Ground-state bootstrap of a tetrahedron of double wells

On the whole of ℝ⁴, with ħ = 1, H = ½(p_x² + p_y² + p_z² + p_w²) + V and
  V = −0.5(x² + y² + z² + w²) + (x⁴ + y⁴ + z⁴ + w⁴) − 0.5(xw + xy + xz + yw + yz + zw).
Bound the ground energy E₀ on both sides.

Bounds, including derived ones, are rounded outwards (lower ones down, upper ones up). Widths and growth factors come from the printed numbers, and keep two significant digits.

Expanded, V = x⁴ + y⁴ + z⁴ + w⁴ − 0.5x² − 0.5xy − 0.5xz − 0.5xw − 0.5y² − 0.5yz − 0.5yw − 0.5z² − 0.5zw − 0.5w². The ground state is invariant under (x, y, z, w) → (−x, −y, −z, −w), (z, w) → (w, z), (y, z) → (z, y) and (x, y) → (y, x). The partial derivatives of V are
  V_x = 4x³ − x − 0.5y − 0.5z − 0.5w
  V_y = 4y³ − 0.5x − y − 0.5z − 0.5w
  V_z = 4z³ − 0.5x − 0.5y − z − 0.5w
  V_w = 4w³ − 0.5x − 0.5y − 0.5z − w
Stationarity, ⟨[H, O]⟩ = 0, gives
  O = xp_x: ⟨p_x²⟩ = 4⟨x⁴⟩ − ⟨x²⟩ − 0.5⟨xy⟩ − 0.5⟨xz⟩ − 0.5⟨xw⟩
So E₀ = ⟨ε⟩, with ε = 3x⁴ + 3y⁴ + 3z⁴ + 3w⁴ − x² − xy − xz − xw − y² − yz − yw − z² − zw − w².

Every state has ⟨O†O⟩ ≥ 0, and the ground state also has ⟨O†[H, O]⟩ ≥ 0, as O cannot lower its energy. For O = ∂_x + W, with a polynomial W, these are ⟨P⟩ ≥ 0 and ⟨N⟩ ≥ 0, where
  P = xV_x + W² − W_x, N = ½V_xx − 2WV_x + 0.5|∇W|², and likewise in the other variables.

From below:
  O = ∂_x + 1.2x − 0.3y − 0.3z − 0.3w: P₁ = 4x⁴ + 0.44x² − 1.22xy − 1.22xz − 1.22xw + 0.09y² + 0.18yz + 0.18yw + 0.09z² + 0.18zw + 0.09w² − 1.2
  O = ∂_y − 0.3x + 1.2y − 0.3z − 0.3w: P₂ = 4y⁴ + 0.09x² − 1.22xy + 0.18xz + 0.18xw + 0.44y² − 1.22yz − 1.22yw + 0.09z² + 0.18zw + 0.09w² − 1.2
  O = ∂_z − 0.3x − 0.3y + 1.2z − 0.3w: P₃ = 4z⁴ + 0.09x² + 0.18xy − 1.22xz + 0.18xw + 0.09y² − 1.22yz + 0.18yw + 0.44z² − 1.22zw + 0.09w² − 1.2
  O = ∂_w − 0.3x − 0.3y − 0.3z + 1.2w: P₄ = 4w⁴ + 0.09x² + 0.18xy + 0.18xz − 1.22xw + 0.09y² + 0.18yz − 1.22yw + 0.09z² − 1.22zw + 0.44w² − 1.2
  ε − 0.5P₁ − 0.5P₂ − 0.5P₃ − 0.5P₄ = x⁴ + y⁴ + z⁴ + w⁴ − 1.355x² + 0.04xy + 0.04xz + 0.04xw − 1.355y² + 0.04yz + 0.04yw − 1.355z² + 0.04zw − 1.355w² + 2.4
This is 0.46 plus a sum of squares, whose exact Gram matrix has size 11.
Hence E₀ ≥ 0.46.

From above:
  O = ∂_x + 2.7x − 0.1y − 0.1z − 0.1w: N₅ = −21.6x⁴ + 0.8x³y + 0.8x³z + 0.8x³w + 11.4x² + 2.5xy + 2.5xz + 2.5xw − 0.1y² − 0.2yz − 0.2yw − 0.1z² − 0.2zw − 0.1w² + 3.16
  O = ∂_y − 0.1x + 2.7y − 0.1z − 0.1w: N₆ = 0.8xy³ − 21.6y⁴ + 0.8y³z + 0.8y³w − 0.1x² + 2.5xy − 0.2xz − 0.2xw + 11.4y² + 2.5yz + 2.5yw − 0.1z² − 0.2zw − 0.1w² + 3.16
  O = ∂_z − 0.1x − 0.1y + 2.7z − 0.1w: N₇ = 0.8xz³ + 0.8yz³ − 21.6z⁴ + 0.8z³w − 0.1x² − 0.2xy + 2.5xz − 0.2xw − 0.1y² + 2.5yz − 0.2yw + 11.4z² + 2.5zw − 0.1w² + 3.16
  O = ∂_w − 0.1x − 0.1y − 0.1z + 2.7w: N₈ = 0.8xw³ + 0.8yw³ + 0.8zw³ − 21.6w⁴ − 0.1x² − 0.2xy − 0.2xz + 2.5xw − 0.1y² − 0.2yz + 2.5yw − 0.1z² + 2.5zw + 11.4w² + 3.16
  −ε − 0.17N₅ − 0.17N₆ − 0.17N₇ − 0.17N₈ = 0.672x⁴ − 0.136x³y − 0.136x³z − 0.136x³w − 0.136xy³ − 0.136xz³ − 0.136xw³ + 0.672y⁴ − 0.136y³z − 0.136y³w − 0.136yz³ − 0.136yw³ + 0.672z⁴ − 0.136z³w − 0.136zw³ + 0.672w⁴ − 0.887x² + 0.218xy + 0.218xz + 0.218xw − 0.887y² + 0.218yz + 0.218yw − 0.887z² + 0.218zw − 0.887w² − 2.1488
This is −3.43 plus a sum of squares, whose exact Gram matrix has size 11.
Hence E₀ ≤ 3.43.

Give weight 1 to x, y, z and w and weight 2 to each momentum. Both conditions, for all O up to a total weight, and stationarity, for products of two such O, form a semidefinite program in the moments. Its least and greatest ⟨H⟩ bound E₀, and its duals are checked exactly. The width between the bounds is relative to the zero-point energy, E₀ − min V ≈ 3.55.

constraints | free moments | lower | upper | width | seconds
⟨V⟩ with position moments only | 7 | −1.5626 | none | — | 0.04
weight 2, without ⟨O†[H, O]⟩ ≥ 0 | 7 | 0.64 | none | — | 0.06
weight 2 (19 operators) | 7 | 0.64 | 3.38 | 0.77 | 0.08
weight 3 (55 operators) | 18 | 1.967 | 2.22 | 0.071 | 0.4
weight 4 (140 operators) | 40 | 1.98798 | 1.9967 | 0.0025 | 1
weight 5 (316 operators) | 83 | 1.9881430 | 1.988170 | 7.6×10⁻⁶ | 8
weight 6 (660 operators) | 161 | 1.98814400 | 1.98814421 | 5.9×10⁻⁸ | 100

Trial states give E₀ ≤ 2.060 (Hartree product) and E₀ ≤ 1.9881451 (20 oscillator states a variable). The bootstrap's upper bound passes the first at weight 4.

With constraints left out at weight 4, each bound's distance from the opposite end of the best interval, [1.98814400, 1.98814421], grows by the factor in brackets:

restriction | lower | upper
momenta appear in no product | 1.952 (×220) | 3.29 (×150)
no product of two momenta | 1.9868 (×8.2) | 1.999 (×1.3)
no O above weight 2 mixes variables | 1.9864 (×11) | 2.018 (×3.5)
no O above weight 2 mixes three variables | 1.98796 (×1.1) | 1.9969 (×1.0)
⟨O†O⟩ only to weight 3 | 1.970 (×110) | 2.10 (×13)

The same constraints bound other means. The further columns are uncertified.

mean of | certified at weight 4 | a loose optimum at weight 2, without ⟨O†[H, O]⟩ ≥ 0 | Hartree product state
x² | [0.3440, 0.3474] | 0.6504 | 0.33
xy | [0.0545, 0.0581] | 0.31 | 0 within 10⁻⁴
x⁴ | [0.3079, 0.3110] | 0.4231 | 0.28
p_x² | [0.8055, 0.8099] | 0.58 | 0.80

The loose optimum has ⟨x⁴⟩/⟨x²⟩² = 1.00, as if |x| took a single value, while the true ratio is in [2.551, 2.629]. O = x + y + z + w − 0.09x³ − 0.02x²y − 0.02x²z − 0.02x²w − 0.02xy² − 0.02xyz − 0.02xyw − 0.02xz² − 0.02xzw − 0.02xw² − 0.09y³ − 0.02y²z − 0.02y²w − 0.02yz² − 0.02yzw − 0.02yw² − 0.09z³ − 0.02z²w − 0.02zw² − 0.09w³ has zero mean, ⟨O[H, O]⟩ ≤ 1.5723 and ⟨O²⟩ ≥ 1.6211, so E₁ − E₀ ≤ 0.970 (diagonalization gives 0.950). The variance of x is at least 0.344, so the dipole sum rule makes its polarizability at least 4 × 0.344² ≥ 0.473.